Three electrons on a ring with a well

Three electrons (ħ = m = 1) move in the continuum on a ring of circumference 12, with −6 ≤ x ≤ 6, in the potential v(x) = −2χ[−0.5, 0.5], where χ is 1 on its interval and 0 elsewhere. They have the softened Coulomb repulsion w(r) = 1/√(r² + 1) along the chord r = (12/π)|sin(πΔx/12)|. E is the lowest doublet without flux. What does a flux Φ of half a quantum do?

Bounds, including those on w and one-electron levels, are rounded outwards (lower ones down, upper ones up). Tabulated gaps come from the printed numbers.

The lowest one-electron levels are:
Φ | orbital | free wavenumber | energy to first order in v | certified at least
0 | 1 | 0 | 0 − 0.167 | −0.908
0 | 2, 3 | ±(1/6)π | 0.137 − 0.167 ± 0.159 | 0.045, 0.125
0 | 4, 5 | ±(1/3)π | 0.548 − 0.167 ± 0.138 | 0.400, 0.506
0 | 6, 7 | ±(1/2)π | 1.234 − 0.167 ± 0.106 | 1.072, 1.152
½ | 1, 2 | ±(1/12)π | 0.034 − 0.167 ± 0.165 | −0.908, 0.031
½ | 3, 4 | ±(1/4)π | 0.308 − 0.167 ± 0.150 | 0.180, 0.283
Dropping w gives E ≥ −2 × 0.908 + 0.045 = −1.771, and w ≥ w(12/π) ≥ 0.253 for each of three pairs raises that to −1.012.

A preliminary trial state gives E ≤ −0.36. Bazley's inequality w ≥ P[P(w + c)⁻¹P]⁻¹P − c holds for any projection P and shift c > 0. If P keeps the orbital products with energy under the cutoff −0.36 + 3c, all others stay at or above −0.36, and a finite matrix gives the bound. Projected singly, the pairs in the orbitals (1,1,2), even or odd under exchange, would trade means for harmonic means:
pair | number | ⟨w⟩ | 1/⟨1/(w + 0.3)⟩ − 0.3
(1,1) even | 1 | 0.842 | 0.817
(1,2) odd | 1.5 | 0.299 − 0.002 ≈ 0.297 | 0.291
(1,2) even | 0.5 | 0.299 + 0.002 ≈ 0.301 | 0.292
First order is about −1.771 + 0.842 + 1.5 × 0.297 + 0.5 × 0.301 ≈ −0.333. The cutoff 0.54 keeps 35 doublets and gives −0.377. The best trial state's main configurations in the first eight orbitals have these uncertified weights.
orbitals | energy | in that matrix's lowest state | in the best trial state
(1,1,2) | −2 × 0.908 + 0.045 = −1.771 | 0.9530 | 0.9511
(1,1,4) | −2 × 0.908 + 0.400 = −1.416 | 0.0411 | 0.0412
(1,2,4) | −0.908 + 0.045 + 0.400 = −0.463 | 0.0034 | 0.0037
(1,2,6) | −0.908 + 0.045 + 1.072 = 0.209 | 0.0008 | 0.0010
(1,2,2) | −0.908 + 2 × 0.045 = −0.818 | 0.0008 | 0.0009
(1,3,5) | −0.908 + 0.125 + 0.506 = −0.277 | 0.0004 | 0.0003
(1,3,3) | −0.908 + 2 × 0.125 = −0.658 | 0.0004 | 0.0003
all others | – | 0.0001 | 0.0015

Rayleigh–Ritz gives upper bounds, and gaps are relative to w's effect, 1.40.
c | cutoff | states | lower | upper | gap | time
0.3 | 0.54 | 35 | −0.377 | −0.362 | 1.1% | 30 ms
0.7 | 1.74 | 104 | −0.3700 | −0.3648 | 0.37% | 40 ms
1.5 | 4.14 | 269 | −0.3672 | −0.3657 | 0.11% | 60 ms
3 | 8.64 | 751 | −0.36651 | −0.36604 | 0.034% | 0.26 s
So −0.36651 ≤ E ≤ −0.36604. Even without w, the enclosures of the orbital energies would leave a gap of 0.00035. The trial state has ⟨Σw⟩ ≈ 1.38 and largest natural occupations 1.997, 0.999, 0.002, 0.001.

The same method encloses the other states.
state | bound without w | main orbitals and weight | lower | upper | minus E
lowest quartet at Φ = 0 | −0.738 | (1,2,3), 96% | 0.25710 | 0.25729 | [0.62314, 0.62380]
lowest doublet at Φ = ½ | −1.785 | (1,1,2), 90% | −0.36924 | −0.36879 | [−0.00320, −0.00228]
lowest quartet at Φ = ½ | −0.697 | (1,2,3), 98% | 0.27990 | 0.28009 | [0.64594, 0.64660]
The flux lowers the ground state by between 0.00228 and 0.00320. The ground state is a doublet at both fluxes.

Other repulsions give:
w | ground state at Φ = 0 | at Φ = ½ | shift
0.1/√(r² + 1) | doublet [−1.62623, −1.62586] | doublet [−1.63706, −1.63670] | [−0.01120, −0.01047]
0.25/√(r² + 1) | doublet [−1.41281, −1.41243] | doublet [−1.42022, −1.41985] | [−0.00779, −0.00704]
0.5/√(r² + 1) | doublet [−1.06057, −1.06016] | doublet [−1.06508, −1.06468] | [−0.00492, −0.00411]
1.5/√(r² + 1) | doublet [0.31469, 0.31561] | doublet [0.31151, 0.31247] | [−0.00410, −0.00222]